Choosing moments to bound the energy of an acyclic C₁₁H₁₃ cation in the Hubbard model

The neutral parent is C₁₁H₁₃, with the SMILES [CH2]C(=CC=C)C(=C)C(=C)C=C. Its 11 carbons, numbered in that order, have one π orbital each, and the 10 bonds are 1–2–3–4–5, 6–7, 8–9, 10–11, 2–6, 6–8 and 8–10. The Hamiltonian is H = −t Σ hᵢⱼ + U Σ nᵢ↑nᵢ↓, where hᵢⱼ = Σσ (c†ᵢσ cⱼσ + h.c.) hops along a bond. Here t = 1 and U = 8, so energies are in units of t.

E₀ is the lowest energy of this finite lattice model with 10 π electrons. Which of 11 families of constraints raise a lower bound on it most cheaply?

Bounds are rounded outwards (lower ones down, upper ones up). Unless stated otherwise, gaps and percentages come from the printed numbers.

The Hückel levels are ±2.198, ±1.684, ±1.217, ±0.781, ±0.492 and 0, so 10 free electrons close a shell below a gap of 0.492, at a total of −12.74. With the interaction, the best determinant found, with Sᶻ = 1, gives E₀ ≤ −3.502, and a Lanczos vector of spin 0 over 213,444 determinants gives E₀ ≤ −4.819. Their difference, 1.317, serves as the correlation energy.

A ground state makes the matrix ⟨A†B⟩ positive semidefinite for A, B in any list of operators, and has ⟨A†(Σnᵢ − 10)⟩ = 0, so the least ⟨H⟩ under these conditions is a lower bound. The first list has 1, cᵢσ, nᵢ, nᵢ↑nᵢ↓, cᵢ↑cᵢ↓, the spins Sᵢ and their adjoints. Averaging over spin rotations leaves 407 unknown moments, and the bound is −12.745, which up to rounding is no better than dropping the interaction. No state has the optimal moments found. They make atom 8 empty, single and double with probabilities p₀ = 0.000, p₁ = 1.000 and p₂ = 0.000, for which Cauchy–Schwarz limits √(⟨h₆₈⟩² + ⟨h₈₉⟩² + ⟨h₈,₁₀⟩²) to √(8p₁)(√p₀ + √p₂) = 0.00, yet they have √(0.758² + 1.649² + 0.825²) = 1.99.

At atom 2 the equations of motion are
  [c₂↑, H] = −c₁↑ − c₃↑ − c₆↑ + 8n₂↓c₂↑,
  [n₂↓c₂↑, H] = 8n₂↓c₂↑ − (n₂↓c₁↑ − S⁻₂c₁↓ + c†₁↓c₂↑c₂↓) − (n₂↓c₃↑ − S⁻₂c₃↓ + c†₃↓c₂↑c₂↓) − (n₂↓c₆↑ − S⁻₂c₆↓ + c†₆↓c₂↑c₂↓).
They suggest some of these 11 candidates, each taken together with adjoints, spin-rotated images and i ↔ j:
- Hubbard operators: nᵢ↓cᵢ↑ on the 11 atoms
- hops: Σσ c†ᵢσ cⱼσ on the 10 bonds
- triplet pairs: cᵢ↑cⱼ↑ on the 10 bonds
- spin-dressed electrons: Sᶻᵢcⱼ↑ + S⁻ᵢcⱼ↓ on the 10 bonds
- charge-dressed electrons: nᵢcⱼ↑ on the 10 bonds
- pair-dressed holes: c†ⱼ↓cᵢ↑cᵢ↓ on the 10 bonds
- spin-3/2 operators: S⁺ᵢcⱼ↓ on the 10 bonds
- assisted hops: Σσ (nᵢ,−σ − ½)c†ᵢσ cⱼσ on the 10 bonds
- distant spin dressings: Sᶻᵢcₖ↑ + S⁻ᵢcₖ↓ on the 12 pairs i, k two bonds apart
- distant hops: c†ᵢσ cₖσ′ on the 12 pairs i, k two bonds apart
- three-site density matrices: ρ ⪰ 0 on the 12 connected triples

Each round tries every candidate left. The table gives the share of the remaining gap that it closes, and in brackets the moments that it adds. Of those that close at least 2% and a third of the round's largest share, the best per added moment is kept. A row ends when its family is kept, and too large means over 3500 moments. We stop after five rounds. Figures for sets whose bounds aren't printed use unrounded values.

candidate | round 1 | round 2 | round 3 | round 4 | round 5
Hubbard operators | 79% (165)
hops | 49% (290) | 0% (270) | 1% (270) | 0% (198) | 0% (198)
triplet pairs | 0% (45) | 0% (45) | 0% (45) | 0% (33) | 0% (33)
spin-dressed electrons | 0% (378) | 51% (528)
charge-dressed electrons | 54% (378) | 23% (528) | 13% (804) | 7% (660) | 14% (924)
pair-dressed holes | 54% (356) | 5% (516) | 5% (792) | 9% (660)
spin-3/2 operators | 0% (236) | 0% (216) | 9% (132) | 0% (132) | 0% (132)
assisted hops | 61% (786) | 24% (744) | 9% (744) | 4% (528) | 4% (528)
distant spin dressings | 0% (497) | 32% (659) | 25% (1017) | 11% (969) | too large
distant hops | 0% (575) | 0% (551) | 5% (501) | 0% (489) | 0% (489)
three-site density matrices | 87% (882) | 61% (816) | 55% (684)

round | added | moments | largest block | seconds for the kept set | E₀ ≥ | gap/correlation energy
1 | Hubbard operators | 572 | 22 | 0.3 | −6.460 | 125%
2 | spin-dressed electrons | 1100 | 42 | 1.5 | −5.624 | 61%
3 | three-site density matrices | 1784 | 42 | 6.1 | −5.178 | 27%
4 | pair-dressed holes | 2444 | 62 | 12 | −5.146 | 25%
5 | charge-dressed electrons | 3368 | 82 | 33 | −5.100 | 21%

The spin-dressed electrons work together with the Hubbard operators: they raise the bound by under 0.001 in round 1, but by 0.836 in round 2. Once the Hubbard operators are in, the gain from three-site density matrices falls from 6.891 to 1.002. Leaving one family out of the final set multiplies its gap by 1.79 (Hubbard operators), 1.71 (spin-dressed electrons), 1.84 (three-site density matrices), 1.19 (pair-dressed holes) and 1.16 (charge-dressed electrons).

Here are some uncertified moments of the optima found, beside the trial state's. Spin correlations are left out where the energy needn't fix them yet.

moment | round 1 | round 2 | round 5 | trial state
⟨n₁⟩ | 0.961 | 0.941 | 0.931 | 0.882
⟨n₂⟩ | 0.852 | 0.848 | 0.836 | 0.752
⟨n₃⟩ | 0.875 | 0.869 | 0.884 | 0.774
⟨n₄⟩ | 0.886 | 0.903 | 0.936 | 0.877
⟨n₅⟩ | 0.952 | 0.949 | 0.963 | 0.930
⟨n₆⟩ | 0.863 | 0.862 | 0.825 | 0.890
⟨n₇⟩ | 0.963 | 0.942 | 0.927 | 0.952
⟨n₁↑n₁↓⟩ | 0.014 | 0.015 | 0.015 | 0.010
⟨n₂↑n₂↓⟩ | 0.032 | 0.035 | 0.040 | 0.032
⟨n₃↑n₃↓⟩ | 0.020 | 0.026 | 0.031 | 0.022
⟨n₄↑n₄↓⟩ | 0.030 | 0.032 | 0.037 | 0.032
⟨n₅↑n₅↓⟩ | 0.017 | 0.019 | 0.019 | 0.018
⟨n₆↑n₆↓⟩ | 0.030 | 0.036 | 0.038 | 0.041
⟨n₇↑n₇↓⟩ | 0.015 | 0.016 | 0.016 | 0.019
⟨h₁₂⟩ | 0.855 | 0.782 | 0.730 | 0.741
⟨h₂₃⟩ | 0.815 | 0.797 | 0.784 | 0.817
⟨h₂₆⟩ | 0.737 | 0.705 | 0.751 | 0.660
⟨h₃₄⟩ | 0.893 | 0.833 | 0.759 | 0.772
⟨h₄₅⟩ | 0.935 | 0.855 | 0.758 | 0.838
⟨h₆₇⟩ | 0.860 | 0.809 | 0.785 | 0.811
⟨h₆₈⟩ | 0.741 | 0.724 | 0.740 | 0.503
⟨S₁·S₂⟩ | – | −0.374 | −0.315 | −0.236
⟨S₂·S₃⟩ | – | −0.272 | −0.258 | −0.147
⟨S₂·S₆⟩ | – | −0.204 | −0.147 | −0.110
⟨S₃·S₄⟩ | – | −0.350 | −0.340 | −0.235
⟨S₄·S₅⟩ | – | −0.495 | −0.456 | −0.467
⟨S₆·S₇⟩ | – | −0.410 | −0.356 | −0.473

With the multipliers checked in interval arithmetic, the families kept give −5.100 ≤ E₀ ≤ −4.819. For other values of U, here is the bracket with the first list and Hubbard operators, and the share of it that one more family closes.

U | 1 | 2 | 4 | 16
E₀ ≤ | −10.655 | −9.023 | −6.838 | −3.560
E₀ ≥ | −10.870 | −9.619 | −8.016 | −5.336
hops | 0% | 0% | 0% | 0%
triplet pairs | 0% | 0% | 0% | 0%
spin-dressed electrons | 67% | 57% | 50% | 55%
charge-dressed electrons | 32% | 21% | 18% | 38%
pair-dressed holes | 17% | 10% | 7% | 3%
spin-3/2 operators | 0% | 0% | 0% | 0%
assisted hops | 0.3% | 2% | 7% | 53%
distant spin dressings | 52% | 40% | 34% | 30%
distant hops | 0% | 0% | 0% | 0%
three-site density matrices | 45% | 45% | 48% | 77%